A Delsarte–Yudin test of an eigenspace embedding of the point graph of a generalized hexagon of order (4, 1) as a ground state of 1/r⁴ on S⁶³

N = 105 classical particles lie on the unit sphere in ℝ⁶⁴, and r is the chord between two. The energy E sums 1/r⁴ over all 5460 pairs, and E₀ is its minimum. The candidate is the vertices of the point graph of a generalized hexagon of order (4, 1), which is distance-regular with intersection array {8, 4, 4; 1, 1, 2}, projected on the eigenspace −2 of its adjacency matrix and normalized.

Bounds are rounded outwards (lower ones down, upper ones up). Unlike other decimals, differences from a bound (also as percentages) use its printed value.

A vertex has 8, 32, 64 others at graph distances 1, 2, 3. The eigenvalue equation for the inner products t_i at distance i reads 8t₁ = −2, 1 + 3t₁ + 4t₂ = −2t₁, t₁ + 3t₂ + 4t₃ = −2t₂, so they are −1/4, 1/16, −1/64. Their squares sum to 105/64 over all vertices, which confirms the dimension 105/(105/64) = 64.

With t = x·y = 1 − r²/2, a pair has f(t) = 1/(2 − 2t)². The zonal polynomials of S⁶³ are P₁ = t, P₂ = (64t² − 1)/63, P₃ = (22t³ − t)/21, P₄ = (1496t⁴ − 132t² + 1)/1365, P₅ = (952t⁵ − 136t³ + 3t)/819, … Decimals are calculated from unrounded values, and then rounded.
t | partners n | f | P₂ | P₃ | P₄ | P₅
−1/4 | 8 | 4/25 | 1/21 | −1/224 | −3/2912 | 19/34944
−1/64 | 64 | 1024/4225 | −1/64 | 97/131072 | 1487/2097152 | −5.6602×10⁻⁵
1/16 | 32 | 64/225 | −1/84 | −39/14336 | 277/745472 | 6781/35782656
So E/N = ½ Σ n f = 492304/38025. The candidate's structure factors S_k = 1 + Σ n P_k are S₁ = 0, S₂ = 0, S₃ = 13255/14336, S₄ = 1.0490, S₅ = 1.0068, so it's a 2-design. Any configuration's S_k are sums of squares, and for h = Σ c_k P_k,
2E/N = 105c₀ − h(1) + Σ n (f − h) + Σ_(k≥1) c_k S_k.
A bound needs h ≤ f and c₁, c₂, … ≥ 0.

Interpolating f at its own −1/4, −1/4, −1/64, −1/64, 1/16, 1/16 gives Newton coefficients 4/25, 32/125, 43008/105625, 0.5536405, 0.767036, 1.006424, and h = 0.2625972 + 0.5491101 P₁ + 0.8457984 P₂ + 1.09807 P₃ + 1.13032 P₄ + 0.8658204 P₅. It proves E₀/N ≥ 11.410, and misses the candidate by (c₃S₃ + c₄S₄ + c₅S₅)/2 ≈ 1.54.

In an ideal 2-design, the 104 partners would have Σt = −1, Σt² = 41/64. Radau quadrature puts them at −1 and the root of 6592t + 23, that is at −1, −0.0035, with weights 0.64, 103.36. Let h touch f nearby. The divided differences of f at −1, 0, 0 are
order 0: 1/16, 1/4, 1/4
order 1: 3/16, 1/2
order 2: 5/16
Newton's products expand as
t + 1 = 1 + P₁
(t + 1)t = 1/64 + P₁ + (63/64) P₂
So h = 261/1024 + (1/2) P₁ + (315/1024) P₂. The slack f − h = (1/16)(t + 1)t²(7 − 5t)/(1 − t)² is nonnegative on [−1, 1). Hence E₀/N ≥ (105c₀ − h(1))/2 = (105 × 261/1024 − 17/16)/2, and
12.8500 ≤ E₀/N ≤ 12.9469.

These bounds differ by 0.0969, which is 14% of the 0.714 saved over random positions. Of the slack, 64.0% comes from t = −1/4, 3.4% from t = −1/64 and 32.6% from t = 1/16.

Lower degrees give 12.75 (degree 1, contacts at −0.01).